Raising a 2-RDM bound without knowing the answer: the valence electrons of BGe⁺ at 2.65 Å

BGe⁺, with its nuclei 2.65 Å apart along z. We keep 6 electrons in 8 localized ROHF/def2-SVP orbitals of the triplet, and freeze the other 30. Filled in the mean field: 1 = s(Ge), 2 = σ(B–Ge). Half filled: 3 = p(Ge), 4 = σ′(B–Ge). Empty: 5 = p′(Ge), 6 = σ*(B–Ge), 7 = p(B), 8 = p′(B).

H = Σ h_pq E_pq + ½ Σ (pq|rs)(E_pq E_rs − δ_qr E_ps), where E_pq = a_p†a_q + b_p†b_q, and a and b annihilate up and down electrons. Our bounds are for this finite model, defined by these rounded integrals, with h_pq = h_qp, (pq|rs) = (qp|rs) = (rs|pq) and all others zero. Repulsion integrals under 8 were replaced by their mean field. All energies are in millihartree.
h11 = −2179, h22 = −2210, h33 = −1812, h44 = −1912, h55 = −1787, h66 = −1805, h77 = −1881, h88 = −1871, h12 = −79, h14 = −72, h16 = 122, h24 = −97, h26 = −79, h38 = −41, h46 = 8, h57 = −35
(11|11) = 418, (11|22) = 222, (11|33) = 360, (11|44) = 224, (11|55) = 370, (11|66) = 332, (11|77) = 187, (11|88) = 196, (22|22) = 453, (22|33) = 220, (22|44) = 391, (22|55) = 208, (22|66) = 314, (22|77) = 441, (22|88) = 431, (33|33) = 348, (33|44) = 214, (33|55) = 315, (33|66) = 292, (33|77) = 190, (33|88) = 202, (44|44) = 407, (44|55) = 206, (44|66) = 292, (44|77) = 391, (44|88) = 384, (55|55) = 364, (55|66) = 293, (55|77) = 180, (55|88) = 185, (66|66) = 338, (66|77) = 280, (66|88) = 282, (77|77) = 485, (77|88) = 425, (88|88) = 463
(12|12) = 9, (13|13) = 76, (14|14) = 26, (15|15) = 80, (16|16) = 56, (24|24) = 78, (26|26) = 47, (27|27) = 86, (28|28) = 81, (35|35) = 20, (36|36) = 16, (38|38) = 20, (46|46) = 68, (47|47) = 27, (48|48) = 26, (56|56) = 16, (67|67) = 12, (68|68) = 13, (78|78) = 24
(11|14) = −25, (11|16) = −13, (11|24) = 54, (11|26) = −27, (11|38) = −39, (11|46) = −69, (22|12) = 15, (22|14) = 45, (22|16) = −32, (22|26) = 78, (22|38) = 45, (22|46) = 79, (33|14) = −13, (33|16) = −22, (33|24) = 44, (33|26) = −15, (33|38) = −34, (33|46) = −48, (44|14) = 36, (44|16) = −18, (44|24) = −45, (44|26) = 32, (44|38) = 32, (44|46) = 79, (55|14) = −18, (55|16) = −17, (55|24) = 45, (55|26) = −20, (55|38) = −30, (55|46) = −54, (66|12) = 11, (66|16) = −19, (66|24) = 41, (66|26) = 16, (66|46) = −11, (77|14) = 43, (77|16) = −23, (77|24) = −37, (77|26) = 72, (77|38) = 48, (77|46) = 91, (88|14) = 39, (88|16) = −22, (88|24) = −35, (88|26) = 68, (88|38) = 52, (88|46) = 85
(12|14) = 12, (12|16) = −19, (12|24) = 14, (13|18) = −18, (13|28) = 10, (13|36) = −11, (14|16) = −30, (14|26) = 12, (14|38) = 14, (14|46) = 23, (15|27) = 11, (15|45) = −8, (15|56) = −9, (16|24) = −12, (23|28) = 19, (24|26) = 16, (24|38) = −12, (24|46) = −36, (26|38) = 19, (26|46) = 34, (27|47) = −23, (27|67) = 21, (28|48) = −24, (28|68) = 21, (38|46) = 28

We want a good lower bound on the energy E of the lowest triplet, and will compare with a trial state only at the end. The variational 2-RDM (two-electron reduced density matrix) lower bound, or bootstrap, is a semidefinite program. Its unknowns are the one- and two-body moments (expectation values), and it minimizes ⟨H⟩ under conditions that the true state meets. The moments that it finds, the minimizer, need not be those of any state. They can be taken real, and averaged over spin rotations and the changes of orbitals' signs that leave H unchanged. For an open shell, averaging over rotations makes the program smaller but the bound weaker. We start with the sum rules ⟨N⟩ = 6, ⟨E_pq N⟩ = 6⟨E_pq⟩ and ⟨S²⟩ = 2, and with ⟨O†O⟩ ≥ 0 for every O that removes two electrons (the P condition), adds two (Q) or moves one (G). At each step we try further conditions, going on to larger ones, up to a limit, if none gains much. We shortlist them by their results, and from that list keep the cheapest that gains at least two thirds as much as the best.

For orbital 1, say, α1 = a1†a1, β1 = b1†b1, α1′ = 1 − α1, n1 = E11, m1 = 2 − n1, q1 = n1 − 1, S1 is its spin, and z1 and s1 project on zero and single occupation. Numbers are computed in floating point unless they are called proved. Proved bounds are rounded outwards. Unproved energies and gains can be off by 1 in their last digit, as we round them so that they add up. Working uses the printed numbers, an expectation value given without working uses the unrounded moments, and a 0 may be a small number rounded.

Step 1. P, Q and G give −8443.653. We show a few of the moments, rounded, in units of 10⁻⁴.
moment | meaning | minimizer
q3 | excess electrons in p(Ge) | −5089
n5 | electrons in p′(Ge) | 4030
n7 | electrons in p(B) | 2336
q3n5 | excess electrons in p(Ge) times electrons in p′(Ge) | −2639
m2n7 | holes in σ(B–Ge) times electrons in p(B) | 1771
m2n8 | holes in σ(B–Ge) times electrons in p′(B) | 1731
S3·S4 | spin correlation of p(Ge) and σ′(B–Ge) | 637
S4·S5 | spin correlation of σ′(B–Ge) and p′(Ge) | 467
S4·S7 | spin correlation of σ′(B–Ge) and p(B) | 386
E72² | a pair from σ(B–Ge) to p(B) | −3170
E82² | a pair from σ(B–Ge) to p′(B) | −2795
E51² | a pair from s(Ge) to p′(Ge) | −2275

Erdahl's T1 condition is ⟨O†O + OO†⟩ ≥ 0 for any sum O of products of three annihilators. The three-body terms cancel. T2 is like T1, but for products of a creator followed by two annihilators. The negative eigenvalues of the whole T1 matrix, over spin orbitals, add up to −7539 in those units, with most weight on products of the orbitals 135 (10%), 156 (8%), 136 (6%) and 226 (5%). Those of T2 add up to −54260, led by 2†26 (2%), 2†24 (2%), 1†14 (2%) and 2†16 (2%).

To find the numbered tests, we scan thousands of simple inequalities at the minimizer, and pick a few that it breaks, favouring short ones with a large estimated gain.

(1) The spin of p′(Ge) can couple to s(Ge) only while that holds one electron, and S1·S5 is −¾ in a singlet and ¼ in a triplet. So S1·S5 ≤ ¼ s1.
⟨¼ s1 − S1·S5⟩ = ¼(147) − 190 ≈ −153, which is impossible.

(2) W = S1·S4 − 3 S1·S5 vanishes unless s(Ge) has an unpaired electron. If only orbital 4 has one too, W ≥ −¾, and if only 5 has, W ≥ −¾. If both have, W is −½ in the quartet and ½ ± ½√13 in the doublets. So, rounding down, W ≥ −(11/8) s1.
⟨(11/8) s1 + S1·S4 − 3 S1·S5⟩ = (11/8)(147) + (−246) − 3(190) ≈ −614, which is impossible.

T2′ extends T2 by letting each of its two squares add its own single annihilators, on any of the same orbitals, to O. Braces limit O to some orbitals. Three sets in braces give the orbitals for each of O's three factors. Doublet or quartet limits O to that spin. We can ask that a few orbitals have a positive reduced density matrix, with only the electron numbers and spins that the other orbitals can complete. Its higher moments are new unknowns, shared with any other condition on those orbitals.
A condition's cost is its number of Lagrange multipliers: one for an equation or inequality, and r(r + 1)/2 for each spin block with r rows, which makes 6304 for P, Q and G. Its least eigenvalue is that of its matrix at the current minimizer, in the moments' units, with a row for each distinct product of operators. Its gain is the rise in the bound when we add it and solve again. A density matrix has a row for each allowed state. Higher moments are chosen to make the least eigenvalue as large as possible, even where kept conditions share them.
To search for good orbitals for a type of condition, we estimate the gains of many choices, solve with up to three of the most promising, and list the best. Other candidates may just take the orbitals of a numbered test. In all we solve with 13 conditions, and list 10.
condition | cost | least eigenvalue | gain
(2) alone | 1 | – | 1.047
density matrix of {1,5} | 15 | −76 | 1.028
T1 on {1,3,5} | 37 | −198 | 1.117
(1) for every choice of orbitals | 56 | – | 1.817
T2′ on {1,5} | 81 | −203 | 0.758
T1 on {1}{3,5,7}{3,5,7,8} | 141 | −211 | 1.971
quartet T2 on {1,2,4,6} | 300 | −247 | 4.746
(2) for every choice of orbitals | 336 | – | 1.781
density matrices of all pairs | 420 | −76 | 2.160
doublet T2 on {1,2,4}†{1}{3,5,6,7,8} | 465 | −252 | 2.528
We keep quartet T2 on {1,2,4,6}, and the bound rises to −8438.907.

Step 2. From here on we mostly pick moments that have changed a lot, or that a test below depends on.
moment | meaning | last minimizer | minimizer
m1 | holes in s(Ge) | 1281 | 1225
z1 | s(Ge) empty | 567 | 548
S1·S4 | spin correlation of s(Ge) and σ′(B–Ge) | −246 | −21
S4·S5 | spin correlation of σ′(B–Ge) and p′(Ge) | 467 | 260
E83E64 | electrons from p(Ge) to p′(B) and from σ′(B–Ge) to σ*(B–Ge) | −1173 | −1373

The negative eigenvalues of T1 add up to −4945, led by 135 (14%), 228 (7%), 133 (6%) and 226 (6%). Those of T2 add up to −35256, led by 8†28 (2%), 8†38 (2%), 2†24 (2%) and 6†28 (2%).

(3) The spin of p(Ge) can couple to s(Ge) only while that holds one electron. So S1·S3 ≤ ¼ s1.
⟨¼ s1 − S1·S3⟩ = ¼(128) − 169 = −137, which is impossible.

(4) X = β1′ + β5 − α1′ takes integer values, so X(X − 1) ≥ 0.
⟨½X(X − 1)⟩ = ⟨α1′ − α1′β1′ − α1′β5 + β1′β5⟩ = 612 − 548 − 461 + 351 = −46, which is impossible.

We solve with 16 conditions, and list 11.
condition | cost | least eigenvalue | gain
(3) alone | 1 | – | 0.506
(4) alone | 1 | – | 0.208
(3) for every choice of orbitals | 56 | – | 1.417
doublet T2 on {1,4,6}†{1}{3,5} | 78 | −194 | 1.793
doublet T2 on {1,2,4}†{1}{3,5,6,7,8} | 465 | −242 | 2.222
T2′ on {1,3,5} | 606 | −181 | 1.121
T1 on {1,2}{3,5,7,8}{3,5,7,8} | 606 | −218 | 2.031
quartet T2 on {3,5,7,8}†{2,5,7,8}{3,5,7,8} | 820 | −89 | 0.236
T1 on {1,2,3,5,8} | 875 | −212 | 1.770
quartet T2 on {1,2,3,4,6,8}†{2,4,6,8}{3,4,6,8} | 1830 | −151 | 0.807
T2′ on {1,2,4,6}†{1,2}{3,5,8} | 2253 | −257 | 2.985
We keep doublet T2 on {1,2,4}†{1}{3,5,6,7,8}, and the bound rises to −8436.685.

Step 3.
moment | meaning | last minimizer | minimizer
m2q4 | holes in σ(B–Ge) times excess electrons in σ′(B–Ge) | −343 | −400
S1·S3 | spin correlation of s(Ge) and p(Ge) | 169 | 31
S3·S4 | spin correlation of p(Ge) and σ′(B–Ge) | 517 | 777
E42 | an electron from σ(B–Ge) to σ′(B–Ge) | −207 | −269
E61 | an electron from s(Ge) to σ*(B–Ge) | 39 | −43

The negative eigenvalues of T1 add up to −3895, led by 146 (9%), 135 (8%), 228 (8%) and 226 (7%). Those of T2 add up to −34012, led by 2†24 (2%), 8†28 (2%), 8†38 (2%) and 1†16 (2%).

(5) This tests the amplitude for moving an electron from σ(B–Ge) to σ′(B–Ge) with the T2 operators u = b2†a2b4, v = b2†a4b4, w = a3†a2a8 and x = b2†a8b8, writing (u,v) for ⟨u†v + vu†⟩.
(u,u) = ⟨α2β2′β4 + α2′β2β4′⟩ = ⟨α2′ − α2′β2′ − α2′β4 + β2′β4⟩ = 957 − 774 − 349 + 408 = 242
(v,v) = ⟨β2′α4β4 + β2α4′β4′⟩ = ⟨1 − β2′ − α4 − β4 + β2′α4 + β2′β4 + α4β4⟩ = 10000 − 957 − 4431 − 4431 + 349 + 408 + 171 = 1109
(w,w) = ⟨α2α3′α8 + α2′α3α8′⟩ = ⟨α8 + α2′α3 − α2′α8 − α3α8⟩ = 740 + 246 − 415 − 28 = 543
(x,x) = ⟨β2′α8β8 + β2α8′β8′⟩ = ⟨1 − β2′ − α8 − β8 + β2′α8 + β2′β8 + α8β8⟩ = 10000 − 957 − 740 − 740 + 461 + 415 + 356 = 8795
(u,v) = ⟨−a4†a2 + a4†a2β2′ + a4†a2β4⟩ = −(−135) + 173 + 217 = 525
(u,w) = ⟨a8†b2†b4a3⟩ = −114
(u,x) = ⟨a8†b8†b4a2⟩ = 509
(v,w) = 0
(v,x) = ⟨a8†b8†b4a4⟩ = 51
(w,x) = ⟨−a3†b8†b2a2⟩ = 446
For O = 14u − 6v + 3w − x, (O,O) = 196(242) + 36(1109) + 9(543) + 8795 − 168(525) + 84(−114) − 28(509) − 36(0) + 12(51) − 6(446) = −13054, which is impossible.

We solve with 7 conditions, and list 5.
condition | cost | least eigenvalue | gain
density matrices of all pairs | 420 | −51 | 0.312
T1 on {1,2,4,5,6} | 875 | −169 | 0.440
density matrix of {2,3,4,8} | 879 | −6.6 | 2.097
doublet T2 on {1,2,4,6} | 2080 | −220 | 2.086
T1 on {1,2,4,6}{1,2,3,4,5}{2,3,4,5,6} | 2556 | −177 | 1.456
We keep the density matrix of {2,3,4,8}, and the bound rises to −8434.588.

Step 4.
moment | meaning | last minimizer | minimizer
s3 | p(Ge) singly occupied | 4722 | 4105
S2·S3 | spin correlation of σ(B–Ge) and p(Ge) | −77 | −3
S2·S5 | spin correlation of σ(B–Ge) and p′(Ge) | −20 | −133
E62 | an electron from σ(B–Ge) to σ*(B–Ge) | −576 | −624
E75 | an electron from p′(Ge) to p(B) | 2248 | 2590

The negative eigenvalues of T1 add up to −3580, led by 135 (10%), 226 (8%), 146 (7%) and 134 (6%). Those of T2 add up to −30053, led by 1†16 (2%), 5†27 (2%), 7†26 (2%) and 1†14 (2%).

(6) While p(Ge) holds one electron, the other orbitals have spin ½ or 3/2, to make 1 in all. Then S3·S = ½(S² + S3² − (S − S3)²) is 1 or −½. So S3·S ≤ s3.
⟨S3·S⟩ = ⟨¾ s3 + S1·S3 + S2·S3 + S3·S4 + S3·S5 + S3·S6 + S3·S7 + S3·S8⟩ = ¾(4105) + 38 + (−3) + 835 + 200 + 95 + 116 + (−85) ≈ 4275
⟨s3 − S3·S⟩ = 4105 − 4275 = −170, which is impossible.

(7) Let T = S3 + S8, the spin of p(Ge) and p′(B), and R = S − T. They must couple to spin 1, so T·S = ½(S² + T² − R²) is 0 if T² = 0, and otherwise has these ranges: T² = ¾, −½ to 1; T² = 2, −1 to 2. So 4 T² − 3 T·S ≥ 0.
⟨T²⟩ = ⟨¾ s3 + ¾ s8 + 2 S3·S8⟩ = ¾(4105) + ¾(611) + 2(−85) = 3367
⟨T·R⟩ = ⟨S1·S3 + S2·S3 + S3·S4 + S3·S5 + S3·S6 + S3·S7 + S1·S8 + S2·S8 + S4·S8 + S5·S8 + S6·S8 + S7·S8⟩ = 38 + (−3) + 835 + 200 + 95 + 116 + (−35) + 19 + 89 + 62 + 25 + 64 = 1505
With T·S = T² + T·R, ⟨4 T² − 3 T·S⟩ = ⟨T² − 3 T·R⟩ = 3367 − 3(1505) = −1148, which is impossible.

We solve with 10 conditions, and list 8.
condition | cost | least eigenvalue | gain
(7) alone | 1 | – | 0.136
(6) alone | 1 | – | 0.052
(6) for every choice of orbitals | 8 | – | 0.061
(7) for every choice of orbitals | 28 | – | 0.141
density matrices of all pairs | 420 | −23 | 0.160
T1 on {1,2,3,4,5,6} | 2695 | −161 | 1.438
T2′ on {1,2,4,6} | 2928 | −234 | 2.878
quartet T2 on {1,2,4,5,6,7} | 4095 | −173 | 1.576
We keep T2′ on {1,2,4,6}, and the bound rises to −8431.710.

Step 5.
moment | meaning | last minimizer | minimizer
q4 | excess electrons in σ′(B–Ge) | −1159 | −1472
m1q4 | holes in s(Ge) times excess electrons in σ′(B–Ge) | 10 | −384
q4n5 | excess electrons in σ′(B–Ge) times electrons in p′(Ge) | −297 | −912
E42 | an electron from σ(B–Ge) to σ′(B–Ge) | −161 | −230
E83 | an electron from p(Ge) to p′(B) | 1278 | 1398

The negative eigenvalues of T1 add up to −2665, led by 135 (17%), 133 (8%), 226 (6%) and 227 (6%). Those of T2 add up to −20905, led by 5†27 (3%), 7†57 (2%), 1†13 (2%) and 4†27 (2%).

A triangle inequality says that the probabilities of an occupation pattern on three spin orbitals and of its opposite have a nonnegative sum.
We solve with 12 conditions, and list 9.
condition | cost | least eigenvalue | gain
all triangle inequalities | 1120 | −12 | 0.004
T1 on {5,8}{3,7,8}{1,2,4,6} | 1200 | −186 | 1.316
T1 on {1,2,3,4,5,8} | 2695 | −179 | 1.354
quartet T2 on {1,2,4,5,6,7} | 4095 | −142 | 1.064
doublet T2 on {2,4,5,6,7}†{2,4,7}{4,5,6,7} | 5050 | −203 | 0.923
T1 on {1,2,3,4,5,7,8} | 6958 | −185 | 1.826
quartet T2 on {1,2,4,6,7,8}†{1,4,5,6,7,8}{2,4,5,6,7,8} | 8001 | −64 | 0.967
T2′ on {2,4,6,7,8} | 10455 | −270 | 4.165
all of T1 | 15792 | −189 | 3.587
We keep T2′ on {2,4,6,7,8}, and the bound rises to −8427.545.

Step 6.
moment | meaning | last minimizer | minimizer
s4 | σ′(B–Ge) singly occupied | 8244 | 7942
S2·S5 | spin correlation of σ(B–Ge) and p′(Ge) | −77 | −151
S4·S5 | spin correlation of σ′(B–Ge) and p′(Ge) | 680 | 482
E21 | an electron from s(Ge) to σ(B–Ge) | 423 | 569
E83 | an electron from p(Ge) to p′(B) | 1398 | 1607

The negative eigenvalues of T1 add up to −2548, led by 135 (17%), 133 (8%), 227 (6%) and 127 (6%). Those of T2 add up to −16816, led by 1†13 (2%), 5†27 (2%), 1†15 (2%) and 1†12 (2%).

We solve with 6 conditions, and list 5.
condition | cost | least eigenvalue | gain
T1 on {1,2}{3,8}{5,7} | 172 | −171 | 1.027
density matrices of all pairs | 420 | −3.9 | 0.011
T1 on {1,2,3,4,5,8} | 2695 | −171 | 1.177
T2′ on {1,2,3,4,6} | 10455 | −195 | 1.444
all of T1 | 15792 | −189 | 2.578
We keep all of T1, and the bound rises to −8424.967.

Step 7.
moment | meaning | last minimizer | minimizer
S2·S5 | spin correlation of σ(B–Ge) and p′(Ge) | −151 | 7
S3·S5 | spin correlation of p(Ge) and p′(Ge) | 345 | 178
S3·S7 | spin correlation of p(Ge) and p(B) | 236 | 302
S5·S7 | spin correlation of p′(Ge) and p(B) | −89 | −33
E64 | an electron from σ′(B–Ge) to σ*(B–Ge) | −1745 | −1687

The negative eigenvalues of T2 add up to −9141, led by 1†13 (4%), 1†15 (3%), 1†16 (3%) and 1†12 (3%).

(8) While p(B) holds one electron, the other orbitals have spin ½ or 3/2, to make 1 in all. Then S7·S = ½(S² + S7² − (S − S7)²) is 1 or −½. So S7·S ≤ s7.
⟨S7·S⟩ = ⟨¾ s7 + S1·S7 + S2·S7 + S3·S7 + S4·S7 + S5·S7 + S6·S7 + S7·S8⟩ = ¾(2021) + (−24) + 86 + 302 + 366 + (−33) + 45 + 23 ≈ 2281
⟨s7 − S7·S⟩ = 2021 − 2281 = −260, which is impossible.

condition | cost | least eigenvalue | gain
(8) alone | 1 | – | 0.124
all triangle inequalities | 1120 | 32 | 0.000
quartet T2 on {1,2,3,4,5,6}†{1,3,4,5,6,7,8}{2,3,4,5,6,7,8} | 14196 | −66 | 0.867
T2′ on {1,2,4,5,6,7} | 30201 | −197 | 3.867
We keep T2′ on {1,2,4,5,6,7}, and the bound rises to −8421.100.

We stop here, at our limit of seven steps.

How much is still missing? The bound has risen by 22.553, while the sum of T2's negative eigenvalues, in units of 10⁻³, has gone from −5426 to −660. But that sum can't see what T2 itself misses, so a small one doesn't mean a small gap. To know, we need an upper bound.
A configuration lists the number of electrons in each orbital. The upper bound comes from a trial state, here the lowest triplet eigenvector, at −8398.589. Its main configurations, with their weights rounded down, are 22110000 83.1%, 22010001 3.4%, 22000101 2.5%, 20110020 1.7%, 20110002 1.2%, 02112000 1.2%. So the gap was 45.064 and is now 22.511, with 50% of it closed.

These seven additions cost 61020. Leaving out each addition in turn would lose 0.000, 0.038, 1.005, 0.000, 2.397, 1.346 and 3.867. So T2′ on {1,2,4,6}, for one, could now be dropped. For comparison, P, Q and G would leave 36.027 with all of T1 at a cost of 15792, or 8.901 with all of T2′ at a cost of 164856.

For the member of the multiplet with Sz = S, which S₊ annihilates, instead of the average over rotations, P, Q and G alone would cost 18200 and leave an energy gap of 24.284.

For the conditions that we kept, the Lagrange multipliers write H as a constant plus terms with nonnegative expectation values (a sum-of-squares certificate, too long to print). Rounding them and the trial state, checking in exact arithmetic and rounding the result outwards proves −8421.101 ≤ E ≤ −8398.588.
Evaluating the certificate in the trial state shows where the remaining gap is, rounded so as to add up: 2.527 in P, 1.473 in Q, 8.797 in G, 0.152 in doublet T2 on {1,2,4}†{1}{3,5,6,7,8}, 0.596 in the density matrix of {2,3,4,8}, 1.571 in T2′ on {2,4,6,7,8}, 2.077 in all of T1 and 5.318 in T2′ on {1,2,4,5,6,7}. The other conditions have under 0.001 each.